Binary alloy on the three-layer fcc(100) film, with V₁, V₁′, V₁″, V₃, ε_A and ε_B

The infinite three-layer fcc(100) film consists of the integer points (x, y, z) with x + y + z even and z = 0, 2 (type A) or 1 (type B), with metric R² = x² + y² + z². Each site has an occupation n = 0 or 1, and H = Σ V nᵢnⱼ, counting each pair once, with couplings labelled by symmetry class. A solute atom also costs ε_A on type A and ε_B on type B. A solute atom has n = 1, and a host atom n = 0.

class | R² | example | pairs per site
1 | 2 | (0,0,0) to (1,0,1), A–B | 8/3
1′ | 2 | (0,0,0) to (1,1,0), A–A | 4/3
1″ | 2 | (1,0,1) to (0,1,1), B–B | 2/3
3 | 6 | (0,0,0) to (2,1,1), A–B | 16/3

Bound the least energy per site E₀ at each concentration θ from 0 to 1, for (V₁, V₁′, V₁″, V₃, ε_A, ε_B) = (20, 11, 3, 2, 18, 0), (20, 6, 12, 7, 0, 4), (5, −2, 5, 5, 0, 0), (5, 4, 5, 1, 4, 0) and (−4, 1, 3, 1, 0, 0).

With spatial averages θ = ⟨n⟩ and P = ⟨nᵢnⱼ⟩, the energy per site is E = (8/3)V₁P₁ + (4/3)V₁′P₁′ + (2/3)V₁″P₁″ + (16/3)V₃P₃ + (2/3)ε_A θ_A + (1/3)ε_B θ_B. An inequality that holds in every state of a small cluster can be averaged over all the cluster's symmetry images. That makes it a linear constraint on these moments in any configuration, periodic or not. Below, a, b, c, … are the values on a cluster's sites, in order, and brackets give the classes of their pairs. Coexisting domains of two structures attain the chord between their points (θ, E). Kanamori's method proves a chord to be E₀ by writing E minus the chord as a sum of nonnegative terms. Overall θ = (2θ_A + θ_B)/3.

For (20, 11, 3, 2, 18, 0), E = 12θ_A + (160/3)P₁ + (44/3)P₁′ + 2P₁″ + (32/3)P₃. A search of periodic cells suggests these structures, with moments (θ_A, θ_B, P₁, P₁′, P₁″, P₃):
I: the pure host; (0, 0, 0, 0, 0, 0); θ = 0, E = 0
II: solute atoms only where 2x + z ≡ 1 mod 4 (6-site cell); (0, 1/2, 0, 0, 0, 0); θ = 1/6, E = 0
III: host atoms on type A and solute atoms on type B; (0, 1, 0, 0, 1, 0); θ = 1/3, E = 2
IV: solute atoms on type A and host atoms on type B; (1, 0, 0, 1, 0, 0); θ = 2/3, E = 80/3
V: host atoms only where 2x + z ≡ 1 mod 4 (6-site cell); (1, 1/2, 1/2, 1, 0, 1/2); θ = 5/6, E = 176/3
VI: the pure solute; (1, 1, 1, 1, 1, 1); θ = 1, E = 278/3

Chord I–II is exact, as E = 12θ_A + (160/3)P₁ + (44/3)P₁′ + 2P₁″ + (32/3)P₃ ≥ 0.
On the pair a (1,0,1), b (0,1,1) [types BB; in class 1″], L₁ = ⟨(1−a)(1−b)⟩ = 1 − 2θ_B + P₁″ ≥ 0.
Chord II–III is exact, as E − (12θ − 2) = 2L₁ + 4θ_A + (160/3)P₁ + (44/3)P₁′ + (32/3)P₃ ≥ 0.
On (0,0,0), (2,1,1) [types AB; in class 3], L₂ = ⟨(1−a)(1−b)⟩ = 1 − θ_A − θ_B + P₃ ≥ 0.
On the equilateral triangle a (0,0,0), b (1,1,0), c (1,0,1) [types AAB; ac, bc in class 1; ab in 1′], the integer N = a+b+c has ⟨N⟩ = 2θ_A + θ_B and ⟨N²⟩ = 2θ_A + θ_B + 4P₁ + 2P₁′, so (N−1)(N−2) ≥ 0 gives L₃ = 1 − 2θ_A − θ_B + 2P₁ + P₁′ ≥ 0.
On (0,0,0), (2,1,1), (1,2,1) [types ABB; bc in 1″; ab, ac in 3], (a+b+c−1)(a+b+c−2) ≥ 0 gives L₄ = 1 − θ_A − 2θ_B + P₁″ + 2P₃ ≥ 0.
Chord III–IV is exact, as E − (74θ − 68/3) = 6L₂ + (44/3)L₃ + 2L₄ + 24P₁ + (2/3)P₃ ≥ 0.
On (0,0,0), (1,1,0) [types AA; in class 1′], L₅ = ⟨(1−a)(1−b)⟩ = 1 − 2θ_A + P₁′ ≥ 0.
On (0,0,0), (1,0,1) [types AB; in class 1], L₆ = ⟨(1−a)(1−b)⟩ = 1 − θ_A − θ_B + P₁ ≥ 0.
Chord IV–V is exact, as E − (192θ − 304/3) = (32/3)L₂ + (44/3)L₅ + (160/3)L₆ + (68/3)(1 − θ_A) + 2P₁″ ≥ 0.
Chord V–VI is exact, as E − (204θ − 334/3) = 2L₁ + (32/3)L₂ + (44/3)L₅ + (160/3)L₆ + (92/3)(1 − θ_A) ≥ 0.

The formation energies E − (278/3)θ are −139/9 (II), −260/9 (III), −316/9 (IV) and −167/9 (V). A linear program at fixed θ also bounds E₀, starting from the range that the one-site moments leave each term alone (Fréchet's inequalities). At the θ of II, III, IV and V these already give E₀ ≥ 0, 2, 80/3 and 176/3, which they attain. The L add nothing there.

For (20, 6, 12, 7, 0, 4), E = (4/3)θ_B + (160/3)P₁ + 8P₁′ + 8P₁″ + (112/3)P₃. The candidates are:
I: θ = 0, E = 0
VII: solute atoms only where 2x + z ≡ 0 mod 4 (6-site cell); (1/2, 0, 0, 0, 0, 0); θ = 1/3, E = 0
IV: θ = 2/3, E = 8
V: θ = 5/6, E = 54
VI: θ = 1, E = 108

Chord I–VII is exact, as E = (4/3)θ_B + (160/3)P₁ + 8P₁′ + 8P₁″ + (112/3)P₃ ≥ 0.
Chord VII–IV is exact, as E − (24θ − 8) = (20/3)L₃ + (4/3)L₅ + 40P₁ + 8P₁″ + (112/3)P₃ ≥ 0.
Chord IV–V is exact, as E − (276θ − 176) = (112/3)L₂ + 8L₅ + (160/3)L₆ + (232/3)(1 − θ_A) + 8P₁″ ≥ 0.
Chord V–VI is exact, as E − (324θ − 216) = 8L₁ + (112/3)L₂ + 8L₅ + (160/3)L₆ + (328/3)(1 − θ_A) ≥ 0.
The formation energies E − 108θ are −36 (VII), −64 (IV) and −36 (V).

For (5, −2, 5, 5, 0, 0), E = (40/3)P₁ − (8/3)P₁′ + (10/3)P₁″ + (80/3)P₃. The candidates are:
I: θ = 0, E = 0
IV: θ = 2/3, E = −8/3
V: θ = 5/6, E = 52/3
VI: θ = 1, E = 122/3

On (0,0,0), (1,1,0), (−1,0,1) [types AAB; ac in 1; ab in 1′; bc in 3], (b+c−a)(b+c−a−1) ≥ 0 gives L₇ = θ_A − P₁ − P₁′ + P₃ ≥ 0.
Chord I–IV is exact, as E + 4θ = (8/3)L₇ + (4/3)θ_B + 16P₁ + (10/3)P₁″ + 24P₃ ≥ 0.
Chord IV–V is exact, as E − (120θ − 248/3) = (80/3)L₂ + (40/3)L₆ + 40(1 − θ_A) + (8/3)(1 − P₁′) + (10/3)P₁″ ≥ 0.
Chord V–VI is exact, as E − (140θ − 298/3) = (10/3)L₁ + (80/3)L₂ + (40/3)L₆ + (160/3)(1 − θ_A) + (8/3)(1 − P₁′) ≥ 0.
The formation energies E − (122/3)θ are −268/9 (IV) and −149/9 (V).

For (5, 4, 5, 1, 4, 0), E = (8/3)θ_A + (40/3)P₁ + (16/3)P₁′ + (10/3)P₁″ + (16/3)P₃. The candidates are:
I: θ = 0, E = 0
II: θ = 1/6, E = 0
VII: θ = 1/3, E = 4/3
IV: θ = 2/3, E = 8
V: θ = 5/6, E = 52/3
VI: θ = 1, E = 30

Chord I–II is exact, as E = (8/3)θ_A + (40/3)P₁ + (16/3)P₁′ + (10/3)P₁″ + (16/3)P₃ ≥ 0.
On the regular tetrahedron a (0,0,0), b (1,1,0), c (1,0,1), d (0,1,1) [types AABB; ac, ad, bc, bd in 1; ab in 1′; cd in 1″], N = a+b+c+d has ⟨N⟩ = 2θ_A + 2θ_B and ⟨N²⟩ = 2θ_A + 2θ_B + 8P₁ + 2P₁′ + 2P₁″, so (N−1)(N−2) ≥ 0 gives L₈ = 1 − 2θ_A − 2θ_B + 4P₁ + P₁′ + P₁″ ≥ 0.
Chord II–VII is exact, as E − (8θ − 4/3) = (4/3)L₈ + 8P₁ + 4P₁′ + 2P₁″ + (16/3)P₃ ≥ 0.
Chord VII–IV is exact, as E − (20θ − 16/3) = 2L₅ + (10/3)L₈ + (16/3)P₃ ≥ 0.
Chord IV–V is exact, as E − (56θ − 88/3) = (16/3)L₂ + (16/3)L₅ + (40/3)L₆ + (16/3)(1 − θ_A) + (10/3)P₁″ ≥ 0.
Chord V–VI is exact, as E − (76θ − 46) = (10/3)L₁ + (16/3)L₂ + (16/3)L₅ + (40/3)L₆ + (56/3)(1 − θ_A) ≥ 0.
The formation energies E − 30θ are −5 (II), −26/3 (VII), −12 (IV) and −23/3 (V).

For (−4, 1, 3, 1, 0, 0), E = −(32/3)P₁ + (4/3)P₁′ + 2P₁″ + (16/3)P₃. The candidates are:
I: θ = 0, E = 0
VIII: solute atoms only where y ≡ 0 mod 3 (9-site cell); (1/3, 1/3, 1/6, 0, 0, 0); θ = 1/3, E = −16/9
IX: solute atoms only where y ≡ 0, 1 mod 4 (12-site cell); (1/2, 1/2, 3/8, 1/4, 1/4, 1/8); θ = 1/2, E = −5/2
X: host atoms only where y ≡ 0 mod 3 (9-site cell); (2/3, 2/3, 1/2, 1/3, 1/3, 1/3); θ = 2/3, E = −22/9
VI: θ = 1, E = −2

On (0,0,0), (1,0,1), (0,1,1) [types ABB; ab, ac in 1; bc in 1″], (b+c−a)(b+c−a−1) ≥ 0 gives L₉ = θ_A − 2P₁ + P₁″ ≥ 0.
On the tetrahedron a (2,0,0), b (1,1,0), c (0,−1,1), d (1,0,1) [types AABB; ad, bd in 1; ab in 1′; cd in 1″; ac, bc in 3], N = a+b+c−d has ⟨N⟩ = 2θ_A and ⟨N²⟩ = 2θ_A + 2θ_B − 4P₁ + 2P₁′ − 2P₁″ + 4P₃, so N(N−1) ≥ 0 gives L₁₀ = θ_B − 2P₁ + P₁′ − P₁″ + 2P₃ ≥ 0.
On the tetrahedron a (−1,−1,0), b (0,0,0), c (1,0,1), d (0,1,1) [types AABB; bc, bd in 1; ab in 1′; cd in 1″; ac, ad in 3], N = a−b+c+d has ⟨N⟩ = 2θ_B and ⟨N²⟩ = 2θ_A + 2θ_B − 4P₁ − 2P₁′ + 2P₁″ + 4P₃, so N(N−1) ≥ 0 gives L₁₁ = θ_A − 2P₁ − P₁′ + P₁″ + 2P₃ ≥ 0.
Chord I–VIII is exact, as E + (16/3)θ = (28/9)L₉ + (16/9)L₁₀ + (4/9)L₁₁ + (2/9)P₁″ + (8/9)P₃ ≥ 0.
On the sites of L₃, (a+b−c)(a+b−c−1) ≥ 0 gives L₁₂ = θ_B − 2P₁ + P₁′ ≥ 0.
Chord VIII–IX is exact, as E − (−(13/3)θ − 1/3) = (1/3)L₄ + (22/9)L₉ + (14/9)L₁₀ + (7/9)L₁₁ + (5/9)L₁₂ ≥ 0.
On the sites of L₁₀, N = a+b+c−d has ⟨N⟩ = 2θ_A and ⟨N²⟩ = 2θ_A + 2θ_B − 4P₁ + 2P₁′ − 2P₁″ + 4P₃, so (N−1)(N−2) ≥ 0 gives L₁₃ = 1 − 2θ_A + θ_B − 2P₁ + P₁′ − P₁″ + 2P₃ ≥ 0.
On the sites of L₁₁, N = a−b+c+d has ⟨N⟩ = 2θ_B and ⟨N²⟩ = 2θ_A + 2θ_B − 4P₁ − 2P₁′ + 2P₁″ + 4P₃, so (N−1)(N−2) ≥ 0 gives L₁₄ = 1 + θ_A − 2θ_B − 2P₁ − P₁′ + P₁″ + 2P₃ ≥ 0.
Chord IX–X is exact, as E − ((1/3)θ − 8/3) = (1/3)L₄ + (22/9)L₉ + (5/9)L₁₂ + (14/9)L₁₃ + (7/9)L₁₄ ≥ 0.
Chord X–VI is exact, as E − ((4/3)θ − 10/3) = (4/3)L₂ + (28/9)L₉ + (2/9)L₁₂ + (14/9)L₁₃ + (4/9)L₁₄ ≥ 0.
The formation energies E + 2θ are −10/9 (VIII), −3/2 (IX) and −10/9 (X). At θ = 1/2 the linear program's bound, with Fréchet's inequalities always kept, drops from −5/2 to −8/3 without L₄. No other single L matters there.

The searches whose results were kept took 0.8 s.